Which importance score picks the best cubic operators

Example 1: hydrogen sulfide, in cc-pVDZ

Hydrogen sulfide (H₂S, SMILES S). Its nuclei are fixed at these points, in Å:
S 0 0 0.102
H2 0 −0.957 −0.817
H3 0 0.957 −0.817
We keep 8 electrons in 23 localized RHF/cc-pVDZ orbitals, and freeze 10 core electrons. Filled in Hartree–Fock: 1 = sp(S), 2 = px(S), 3 = σ(S–H2), 4 = σ(S–H3). Empty: 5 = σ*(S–H2), 6 = σ*(S–H3). Outer (empty, and beyond the valence shells): 7–15 = s, px, py, pz, dxy, dyz, dz², dxz, dx²−y² on S; 16–19 = s, px, py, pz on H2; 20–23 = s, px, py, pz on H3.

H is the Hamiltonian in these orbitals, defined by its integrals rounded to doubles, and E₀ is its lowest singlet energy, in this finite basis and not the continuum. Energies are in millihartree, measured from the Hartree–Fock energy, rounded to −398.69439 hartree. Hartree–Fock means the solution that our iterations reach, which need not be the lowest. Bounds are proved, rounding errors included, and other numbers are only computed. The bounds are rounded outwards, and the windows between them come from the printed numbers. A solve can stop short of its optimum, usually by under 0.1 millihartree, so two solves of the same program can differ slightly.

A lower bound L comes from a semidefinite program that writes H − L as a sum of squares, plus terms that vanish at this electron number and spin. The P, Q and G conditions supply the squares O†O in which O is a sum of terms a_p a_q (P), of terms a†_p a†_q (Q), or of terms a†_p a_q and a constant (G). The T2′ condition supplies (C + u)†(C + u) + (C + v)(C + v)†, whose three-body parts cancel. Here C is a sum of cubic terms a†_p a_q a_r, and u and v are sums of single annihilators. We use the doublet part of T2′, in which C has spin ½ and is a sum of terms E_pq a_r, where E_pq = a†_p↑ a_q↑ + a†_p↓ a_q↓. The dual program minimizes the energy over one- and two-electron density matrices that give the vanishing terms a zero mean and no allowed square a negative one. No real state need have these relaxed density matrices. A square's mean is a quadratic form in its coefficients, so each condition says that this form's matrix has no negative eigenvalue. To write it, we normal-order the terms with respect to Hartree–Fock, and count distinct products of spin-orbital operators as orthonormal.

An upper bound comes from a trial state, for which we try two or more choices of orbitals and starting point, suggested by a rough solve with T2′, and keep the most promising. Apart from the bound, we compute the state's second-order perturbation correction, from a random sample of its terms if there are too many to sum.

A selected-CI trial state of about 500,000 determinants in natural orbitals gives E₀ ≤ −170.6, and second-order perturbation theory would lower its energy by 0.07. P, Q and G give E₀ ≥ −209.7, so the window between the bounds is 39.1 wide.

The whole T2′ matrix has rows for 23³ = 12167 index triples pqr. It gives E₀ ≥ −171.8, a window of 1.2. We now start from no triples, and add them in batches. In each round every score below proposes the remaining triples that it ranks highest, we solve with each proposal, and we keep the one that gains most. The batches' sizes are drawn at random, first as 2% to 4% of all triples and then as 45% to 90% of those that we have, and rounded to one figure. We stop once we have 97% of the whole matrix's gain, or when the next batch, before rounding, would take us past 70% of its triples. The triples pqr and prq go together, with the larger of their scores. We work out the scores with energies in hartree, and add 10⁻⁷ d_p d_q d_r to break ties. Here d_p is how far the trial state's occupation of p lies from Hartree–Fock's, and Γ_ps,qr = Σ_στ ⟨a†_pσ a†_sτ a_rτ a_qσ⟩ is the two-electron density matrix.
- product: d_p d_q d_r.
- occupied indices: how many of p, q and r are occupied in Hartree–Fock.
- discrepancy: the sum over s of the squared difference between the present relaxed Γ_ps,qr and the trial state's.
- eigenvectors: the squared coefficient of the triple in the ten lowest eigenvectors of the whole T2′ matrix at the present relaxed density matrices, each weighted by the size of its eigenvalue, and averaged over pqr and prq.
- weighted eigenvectors: the triple's diagonal element in the whole T2′ matrix at the present relaxed density matrices, times its squared coefficient in the ten lowest eigenvectors, each weighted by the size of its eigenvalue, and averaged over pqr and prq.
- random: a random number.

In order of the orbitals, d = 0.042, 0.045, 0.042, 0.042, 0.033, 0.033, 0.005, 0.011, 0.004, 0.006, 0.014, 0.008, 0.012, 0.014, 0.012, 0.002, 0.003, 0.002, 0.002, 0.002, 0.003, 0.002, 0.002.

Before trying a change, we find the lowest and the fifth-lowest eigenvalue of the enlarged T2′ matrix at the present relaxed density matrices, in thousandths. A negative eigenvalue is a violation, and any above −0.05 is shown as 0. For each proposal we also give its two highest triples, and its commonest patterns. A pattern such as e†ff says that p is an empty valence orbital and q and r are filled, and o is outer.

Round 1, with a batch of at most 300 triples.
score | highest triples | patterns | lowest eigenvalue | fifth
product | (2,2,2) (2,3,2) | f†ff 21%, f†fe 21%, f†fo 19% | −5.6 | −2.9
occupied indices | (2,2,2) (2,3,2) | f†fo 31%, f†ff 21%, f†fe 21% | −4.8 | −3.1
discrepancy | (2,2,1) (1,2,1) | o†ff 38%, f†oo 17%, f†eo 16% | −9.5 | −3.9
eigenvectors | (1,1,1) (4,4,4) | f†ff 17%, f†fe 13%, o†fo 13% | −8.4 | −4.2
weighted eigenvectors | (3,5,5) (4,6,6) | f†oo 26%, f†eo 20%, o†ff 13% | −15.4 | −5.6
random | (22,5,5) (18,13,12) | o†oo 45%, o†fo 17% | 0 | 0
Gains (here and below, from the unrounded bounds), largest first: weighted eigenvectors 6.7, discrepancy 4.7, eigenvectors 2.5, occupied indices 2.4, product 1.6, random 0.00.
The best proposal makes 300 triples and gives E₀ ≥ −203.0, a window of 32.4.

Round 2, with a batch of at most 200 triples.
score | highest triples | patterns | lowest eigenvalue | fifth
product | (2,3,3) (2,4,3) | f†fo 38%, f†fe 22%, f†ff 14% | −1.7 | −0.7
occupied indices | (2,3,3) (2,4,3) | f†fo 44%, f†fe 22%, o†ff 14% | −2.1 | −0.7
discrepancy | (14,1,1) (15,1,1) | o†ff 61%, f†oo 23% | −2.9 | −1.8
eigenvectors | (2,1,1) (3,2,1) | f†fo 22%, o†fo 16%, e†fo 12% | −3.2 | −2.0
weighted eigenvectors | (11,2,2) (14,2,2) | f†oo 31%, o†ff 25%, f†eo 20% | −4.4 | −2.0
random | (11,8,4) (11,20,16) | o†oo 45%, o†fo 18%, o†eo 12% | −0.6 | −0.2
Gains, largest first: discrepancy 5.6, weighted eigenvectors 4.4, eigenvectors 2.4, occupied indices 1.3, product 1.1, random 0.52.
The best proposal makes 499 triples and gives E₀ ≥ −197.4, a window of 26.8.

Round 3, with a batch of at most 300 triples.
score | highest triples | patterns | lowest eigenvalue | fifth
product | (2,3,3) (2,4,3) | f†fo 53%, f†fe 11% | −3.7 | −1.1
occupied indices | (2,3,3) (2,4,3) | f†fo 73%, f†fe 11% | −3.5 | −0.8
discrepancy | (12,2,2) (2,12,12) | f†oo 44%, o†ff 26%, f†eo 19% | −3.4 | −2.8
eigenvectors | (2,1,1) (1,14,2) | f†fo 21%, o†fo 21%, e†fo 13% | −4.4 | −2.1
weighted eigenvectors | (2,1,1) (1,14,2) | f†oo 31%, f†fo 21%, f†eo 16% | −4.8 | −3.2
random | (21,15,14) (19,5,2) | o†oo 43%, o†fo 22% | −0.8 | −0.3
Gains, largest first: discrepancy 7.2, weighted eigenvectors 6.7, occupied indices 5.1, product 4.9, eigenvectors 4.2, random 0.90.
The best proposal makes 799 triples and gives E₀ ≥ −190.2, a window of 19.6.

Round 4, with a batch of at most 400 triples.
score | highest triples | patterns | lowest eigenvalue | fifth
product | (2,3,3) (2,4,3) | f†fo 39%, e†fo 20%, o†fe 19% | −3.0 | −2.0
occupied indices | (2,3,3) (2,4,3) | f†fo 86% | −2.3 | −1.0
discrepancy | (2,19,11) (2,23,11) | f†oo 36%, f†fo 14%, f†eo 11% | −4.5 | −1.9
eigenvectors | (1,11,2) (4,11,2) | o†fo 24%, f†fo 18%, o†fe 15% | −4.6 | −2.7
weighted eigenvectors | (1,11,2) (4,11,2) | f†fo 20%, f†oo 17%, f†eo 12% | −5.5 | −2.6
random | (21,8,5) (9,23,17) | o†oo 42%, o†fo 21% | −0.8 | −0.4
Gains, largest first: weighted eigenvectors 6.6, eigenvectors 5.9, discrepancy 5.8, product 4.6, occupied indices 2.7, random 1.2.
The best proposal makes 1198 triples and gives E₀ ≥ −183.6, a window of 13.0.

Round 5, with a batch of at most 600 triples.
score | highest triples | patterns | lowest eigenvalue | fifth
product | (2,6,3) (3,6,2) | f†fo 31%, e†fo 18%, o†fo 18% | −1.1 | −0.8
occupied indices | (2,6,3) (3,6,2) | f†fo 75%, e†fo 10% | −0.8 | −0.4
discrepancy | (17,3,1) (21,4,1) | f†oo 47%, f†fo 23% | −1.7 | −0.7
eigenvectors | (14,12,11) (11,14,1) | o†fo 46%, e†fo 16%, o†oo 15% | −2.4 | −1.3
weighted eigenvectors | (2,13,13) (8,6,2) | o†fo 26%, f†oo 16%, e†fo 15% | −2.2 | −1.2
random | (1,8,5) (13,16,10) | o†oo 43%, o†fo 19%, o†eo 13% | −0.7 | −0.3
Gains, largest first: weighted eigenvectors 5.4, eigenvectors 4.9, discrepancy 3.7, product 3.4, occupied indices 2.4, random 1.3.
The best proposal makes 1798 triples and gives E₀ ≥ −178.2, a window of 7.6.

Round 6, with a batch of at most 900 triples.
score | highest triples | patterns | lowest eigenvalue | fifth
product | (2,6,3) (3,6,2) | f†fo 45%, o†fo 14% | −0.5 | −0.4
occupied indices | (2,6,3) (3,6,2) | f†fo 45%, o†fo 18%, e†fo 12% | −0.6 | −0.4
discrepancy | (9,2,1) (1,11,9) | f†oo 44%, f†fo 20%, o†fo 15% | −1.0 | −0.5
eigenvectors | (10,10,2) (7,7,2) | o†fo 58%, o†oo 18%, o†eo 11% | −1.2 | −0.7
weighted eigenvectors | (5,8,8) (10,10,2) | o†fo 33%, f†oo 22% | −1.2 | −0.6
random | (5,18,12) (11,21,14) | o†oo 46%, o†fo 20%, o†eo 11% | −0.4 | −0.2
Gains, largest first: eigenvectors 3.5, weighted eigenvectors 3.2, discrepancy 2.6, product 1.7, occupied indices 1.7, random 1.0.
The best proposal makes 2697 triples and gives E₀ ≥ −174.7, a window of 4.1.

Round 7, with a batch of at most 2000 triples.
score | highest triples | patterns | lowest eigenvalue | fifth
product | (2,6,3) (3,6,2) | o†fo 23%, f†fo 20%, o†eo 12% | −0.7 | −0.3
occupied indices | (2,6,3) (3,6,2) | o†fo 44%, f†fo 20%, f†oo 19% | −0.8 | −0.3
discrepancy | (9,2,1) (1,11,9) | f†oo 28%, o†fo 22%, f†fo 16% | −0.7 | −0.3
eigenvectors | (8,8,8) (13,11,8) | o†fo 48%, o†oo 22%, o†eo 16% | −0.7 | −0.4
weighted eigenvectors | (2,8,2) (5,16,3) | f†oo 25%, o†fo 22% | −0.9 | −0.4
random | (8,16,5) (13,7,2) | o†oo 48%, o†fo 16%, o†eo 12% | −0.3 | −0.2
Gains, largest first: weighted eigenvectors 2.2, discrepancy 2.0, product 1.8, occupied indices 1.8, eigenvectors 1.8, random 0.99.
The best proposal makes 4696 triples and gives E₀ ≥ −172.6, a window of 2.0.

So 39% of the triples gain 37.1 of the possible 37.9, or 98%.

Example 2: disulfane with its S1–S2 bond stretched to 2.40 Å, in 6-31G

The definitions and methods carry over from above, with every symbol now referring to this example.

Disulfane (H₂S₂, SMILES SS, with its heavy atoms numbered from the left), with its S1–S2 bond stretched from 2.04 to 2.40 Å. Its nuclei are fixed at these points, in Å:
S1 0.083 1.197 0.052
S2 −0.083 −1.197 0.052
H3 −0.887 1.454 −0.836
H4 0.887 −1.454 −0.836
We keep 14 electrons in 20 localized RHF/6-31G orbitals, and freeze 20 core electrons. Filled in Hartree–Fock: 1 = s(S1), 2 = p(S1), 3 = σ(S1–S2), 4 = σ(S1–H3), 5 = s(S2), 6 = p(S2), 7 = σ(S2–H4). Empty: 8 = σ*(S1–S2), 9 = σ*(S1–H3), 10 = σ*(S2–H4). Outer (empty, and beyond the valence shells): 11–14 = s, px, py, pz on S1; 15–18 = s, px, py, pz on S2; 19 = s on H3; 20 = s on H4.

Energies are in millihartree, measured from the Hartree–Fock energy, rounded to −796.08971 hartree.

A selected-CI trial state of about 500,000 determinants in localized orbitals gives E₀ ≤ −142.6, and second-order perturbation theory would lower its energy by 0.39. P, Q and G give E₀ ≥ −180.0, so the window between the bounds is 37.4 wide.

The whole T2′ matrix has rows for 20³ = 8000 index triples pqr. It gives E₀ ≥ −144.0, a window of 1.4. We now start from no triples, and add them in batches.
- occupied annihilators: how many of q and r are occupied in Hartree–Fock.
- integrals: the sum of (pq|sr)² over s ≠ r.
- relaxed Γ: the sum of Γ_ps,qr² over s in the present relaxed density matrices, for p and s different from q and r.
- trial Γ: the sum of Γ_ps,qr² over s in the trial state, for p and s different from q and r.

In order of the orbitals, d = 0.023, 0.017, 0.092, 0.031, 0.023, 0.017, 0.031, 0.104, 0.033, 0.033, 0.008, 0.009, 0.004, 0.009, 0.008, 0.009, 0.004, 0.009, 0.002, 0.002.

Round 1, with a batch of at most 200 triples.
score | highest triples | patterns | lowest eigenvalue | fifth
product | (8,8,8) (3,8,8) | f†fe 27%, e†fe 23%, e†ff 14% | −3.7 | −1.6
occupied annihilators | (8,3,3) (3,3,3) | f†ff 58%, e†ff 38% | 0 | 0
integrals | (20,20,10) (19,19,9) | f†ff 22%, f†fo 22%, f†fe 13% | −2.5 | −1.1
relaxed Γ | (3,8,8) (8,3,3) | o†ff 31%, e†ff 26%, f†eo 22% | −4.6 | −1.7
trial Γ | (3,8,8) (8,3,3) | o†ff 29%, f†eo 24%, f†oo 22% | −3.8 | −1.0
eigenvectors | (3,8,8) (8,3,3) | f†ff 38%, f†fe 29%, e†fe 17% | −4.2 | −2.1
weighted eigenvectors | (3,8,8) (8,3,3) | f†eo 26%, e†ff 18%, f†ee 16% | −6.2 | −3.2
Gains (here and below, from the unrounded bounds), largest first: weighted eigenvectors 2.6, relaxed Γ 1.8, trial Γ 1.0, eigenvectors 1.0, integrals 0.38, product 0.15, occupied annihilators 0.00.
The best proposal makes 199 triples and gives E₀ ≥ −177.4, a window of 34.8.

Round 2, with a batch of at most 200 triples.
score | highest triples | patterns | lowest eigenvalue | fifth
product | (3,3,3) (9,8,8) | e†fe 26%, f†fe 24%, f†ff 14% | −4.2 | −2.4
occupied annihilators | (3,3,3) (9,3,3) | f†ff 64%, e†ff 28% | −2.5 | −1.8
integrals | (20,20,10) (19,19,9) | f†fo 24%, f†ff 20%, f†fe 12% | −5.0 | −2.7
relaxed Γ | (11,2,1) (15,6,5) | o†ff 48%, f†eo 22%, f†oo 15% | −5.1 | −3.5
trial Γ | (15,6,5) (11,2,1) | o†ff 44%, f†eo 27%, f†oo 19% | −5.5 | −4.0
eigenvectors | (7,7,7) (2,7,2) | f†ff 43%, f†fe 31%, e†fe 11% | −5.9 | −4.8
weighted eigenvectors | (2,7,2) (3,3,3) | f†eo 27%, f†oo 18%, f†ff 17% | −8.2 | −5.2
Gains, largest first: weighted eigenvectors 7.9, trial Γ 6.4, relaxed Γ 5.9, integrals 4.1, eigenvectors 3.8, product 1.3, occupied annihilators 1.1.
The best proposal makes 399 triples and gives E₀ ≥ −169.5, a window of 26.9.

Round 3, with a batch of at most 200 triples.
score | highest triples | patterns | lowest eigenvalue | fifth
product | (9,8,8) (10,8,8) | f†fe 26%, e†fe 24%, f†ff 11% | −3.4 | −2.1
occupied annihilators | (4,3,3) (7,3,3) | f†ff 59%, e†ff 30%, o†ff 11% | −2.0 | −1.4
integrals | (20,20,10) (19,19,9) | f†fo 31%, o†fo 14%, o†eo 14% | −2.9 | −1.8
relaxed Γ | (11,2,1) (15,6,5) | o†ff 53%, f†eo 19%, e†ff 17% | −4.1 | −2.7
trial Γ | (15,6,5) (11,2,1) | o†ff 42%, f†oo 16%, f†eo 13% | −3.2 | −2.5
eigenvectors | (1,7,1) (5,5,4) | f†fe 35%, f†ff 30%, e†fe 12% | −6.7 | −4.1
weighted eigenvectors | (5,5,4) (1,7,1) | f†eo 20%, f†ff 20%, f†fe 19% | −7.0 | −4.5
Gains, largest first: weighted eigenvectors 5.8, trial Γ 5.6, relaxed Γ 5.3, integrals 3.2, eigenvectors 3.2, product 1.7, occupied annihilators 1.5.
The best proposal makes 599 triples and gives E₀ ≥ −163.7, a window of 21.1.

Round 4, with a batch of at most 400 triples.
score | highest triples | patterns | lowest eigenvalue | fifth
product | (9,8,3) (8,10,3) | f†fe 27%, f†ff 23%, e†fe 17% | −3.0 | −2.3
occupied annihilators | (4,3,3) (7,3,3) | f†ff 57%, e†ff 22%, o†ff 21% | −2.9 | −1.3
integrals | (20,20,10) (19,19,9) | o†fo 27%, f†fo 26%, o†oo 19% | −2.1 | −1.6
relaxed Γ | (11,2,1) (15,6,5) | o†ff 41%, f†oo 22%, f†eo 14% | −3.3 | −2.6
trial Γ | (15,6,5) (11,2,1) | o†ff 36%, f†oo 12%, f†eo 10% | −3.0 | −2.2
eigenvectors | (7,8,3) (8,9,4) | f†ff 25%, f†fe 19%, o†fo 12% | −3.9 | −2.7
weighted eigenvectors | (12,2,2) (16,6,6) | o†ff 24%, f†oo 12%, f†ff 11% | −4.6 | −3.0
Gains, largest first: trial Γ 7.1, relaxed Γ 6.6, weighted eigenvectors 6.1, integrals 4.5, eigenvectors 3.0, occupied annihilators 2.4, product 2.0.
The best proposal makes 999 triples and gives E₀ ≥ −156.6, a window of 14.0.

Round 5, with a batch of at most 700 triples.
score | highest triples | patterns | lowest eigenvalue | fifth
product | (9,8,3) (10,8,3) | f†fe 21%, f†ff 14%, e†fe 11% | −3.2 | −2.4
occupied annihilators | (4,3,3) (7,3,3) | o†ff 42%, f†ff 35% | −2.9 | −2.2
integrals | (20,20,10) (19,19,9) | o†fo 22%, f†fo 19%, o†oo 19% | −2.8 | −2.3
relaxed Γ | (11,7,3) (15,4,3) | f†oo 35%, o†ff 29%, f†eo 17% | −2.2 | −1.5
trial Γ | (18,8,7) (17,1,1) | o†ff 24%, f†oo 23%, f†eo 15% | −2.5 | −1.5
eigenvectors | (3,10,7) (3,9,4) | o†fo 20%, f†ff 18%, o†eo 13% | −4.3 | −3.4
weighted eigenvectors | (13,8,8) (17,8,8) | f†ff 19%, f†fo 14%, f†oo 11% | −4.2 | −3.3
Gains, largest first: integrals 6.3, eigenvectors 5.6, weighted eigenvectors 4.9, trial Γ 4.4, relaxed Γ 3.7, occupied annihilators 3.5, product 2.9.
The best proposal makes 1699 triples and gives E₀ ≥ −150.3, a window of 7.7.

Round 6, with a batch of at most 1000 triples.
score | highest triples | patterns | lowest eigenvalue | fifth
product | (9,8,3) (10,8,3) | f†fe 21%, f†ff 14%, f†fo 12% | −3.5 | −2.4
occupied annihilators | (4,3,3) (7,3,3) | o†ff 29%, f†ff 22%, f†fe 15% | −2.9 | −2.1
integrals | (10,18,6) (9,14,2) | o†fo 18%, o†oo 17%, f†fo 16% | −3.0 | −2.0
relaxed Γ | (11,7,3) (15,4,3) | f†oo 37%, o†ff 25%, f†eo 19% | −2.2 | −1.5
trial Γ | (18,8,7) (17,1,1) | f†oo 32%, o†ff 22%, f†eo 16% | −1.6 | −1.1
eigenvectors | (3,10,7) (3,9,4) | o†fo 17%, e†fo 16%, f†ff 15% | −3.6 | −2.8
weighted eigenvectors | (7,3,3) (4,3,3) | f†ff 16%, f†fe 13%, f†fo 11% | −3.7 | −3.1
Gains, largest first: occupied annihilators 3.7, weighted eigenvectors 3.5, relaxed Γ 3.4, trial Γ 3.4, product 2.9, eigenvectors 2.9, integrals 2.8.
The best proposal makes 2699 triples and gives E₀ ≥ −146.6, a window of 4.0.

Round 7, with a batch of at most 2000 triples.
score | highest triples | patterns | lowest eigenvalue | fifth
product | (8,9,9) (8,10,9) | f†fo 26%, e†fo 12%, o†fe 11% | −1.4 | −1.1
occupied annihilators | (5,16,3) (3,12,5) | f†fo 35%, o†fo 33%, e†fo 14% | −1.4 | −1.2
integrals | (10,18,6) (9,14,2) | o†fo 26%, o†oo 21%, f†fo 13% | −1.3 | −1.1
relaxed Γ | (4,15,8) (7,11,8) | f†oo 26%, f†fo 17%, o†fo 15% | −1.4 | −1.1
trial Γ | (5,16,3) (3,11,10) | f†oo 26%, f†fo 21%, o†fo 16% | −1.2 | −0.9
eigenvectors | (18,16,2) (14,12,6) | o†fo 39%, o†eo 17%, o†oo 13% | −1.6 | −1.3
weighted eigenvectors | (16,18,2) (12,14,6) | o†fo 24%, f†fo 11% | −1.7 | −1.4
Gains, largest first: weighted eigenvectors 2.1, integrals 2.0, relaxed Γ 2.0, trial Γ 2.0, eigenvectors 1.8, product 1.7, occupied annihilators 1.6.
The best proposal makes 4698 triples and gives E₀ ≥ −144.5, a window of 1.9.

So 59% of the triples gain 35.5 of the possible 36.0, or 99%.